The low levels of BeH₃⁶⁺ as an uneven chain

Nuclei 1–4, of charges 1, 4, 1, 1, are fixed on the z axis at 0, 0.8, 1.6 and 2.8. An electron in ℝ³, at distances r₁, …, r₄ from them, has H = −½Δ − 1/r₁ − 4/r₂ − 1/r₃ − 1/r₄ in atomic units. Which levels lie below −2.76125, and in what order?

Bounds are rounded outwards (lower ones down, upper ones up). Gaps come from the printed bounds, as does the estimate's percentage error, which is rounded down.

The point group is C∞v, and no two sites are equivalent. Sectors with axial angular momentum 0, 1, 2 are σ, π, δ; π is 2-fold. The second level of σ is called 2σ. One s orbital on each of the 4 sites spans 4×σ, and the 12 p orbitals span 4×σ and 4×π.

Charge 4 alone has shells at −8, −2 and −8/9, and the others add −3.00 at its site. First-order perturbation theory within each shell is uncertified, and its states needn't resemble the true ones. Matched to each sector's levels by rank, it puts 1σ near −10.98, 2σ near −4.725, 1π near −4.025, 3σ near −3.923 and 4σ near −2.425.

By Birman–Schwinger, the levels below −(2.35)²/2 are as many as the eigenvalues above 2.35 of Σ ZᵢPᵢₙ/n, where Zᵢ is site i's charge and Pᵢₙ projects on its shell n of Sturmians (hydrogen orbitals with exponent 2.35) in the inner product of −½Δ + 2.76125. Past shell N, replacing 1/n by 0 can only lower that count, and by 1/(N+1) only raise it. The larger count is finite once 7/(N+1) < 2.35, from N = 2 on. Interval arithmetic gives these numbers of levels in each sector, and of states in all:
N | σ | π | others | states | time
2 | 3–10 | 1–4 | 0 | 5–18 | 20 ms
3 | 3–5 | 1 | 0 | 5–7 | 20 ms
4 | 3–4 | 1 | 0 | 5–6 | 30 ms
6 | 4 | 1 | 0 | 6 | 40 ms
Once angular momentum 3 has no level, the centrifugal term empties all higher ones. So exactly 6 states, not counting spin, lie below −2.76125.

Moving the exponent from 2.35 until a count changes encloses each level E.
level | N=4 (0.1 s) | N=8 (0.2 s) | N=20 (2.4 s) | functions | last gap/(−E)
1σ | [−11.6, −10.2] | [−11.11, −10.82] | [−11.012, −10.981] | 840 | 0.3%
2σ | [−5.25, −4.79] | [−5.132, −5.081] | [−5.1192, −5.1166] | 840 | 0.05%
3σ | [−4.58, −3.78] | [−4.32, −4.14] | [−4.251, −4.232] | 840 | 0.4%
4σ | [−3.20, −2.62] | [−3.045, −2.968] | [−3.0194, −3.0128] | 840 | 0.2%
1π | [−4.26, −3.87] | [−4.174, −4.137] | [−4.1652, −4.1639] | 760 | 0.03%
Of 4 pairs of levels in different sectors, these columns order 3, 3 and 4. N = 20 proves 1σ < 2σ < 3σ < 1π < 4σ.

The first excitation, to 2σ, costs between 5.86 and 5.90. The first-order estimate wrongly puts 1π below 3σ. The estimate −2.425 for 4σ is at least 19% too high.

With all lengths times 0.5, N = 20 gives 1σ in [−13.6177, −13.6083], 2σ in [−6.2536, −6.2519], 3σ in [−4.6685, −4.6616], 1π in [−4.99579, −4.99547] and 4σ in [−3.0486, −3.0470]. So on the way 3σ crosses 1π.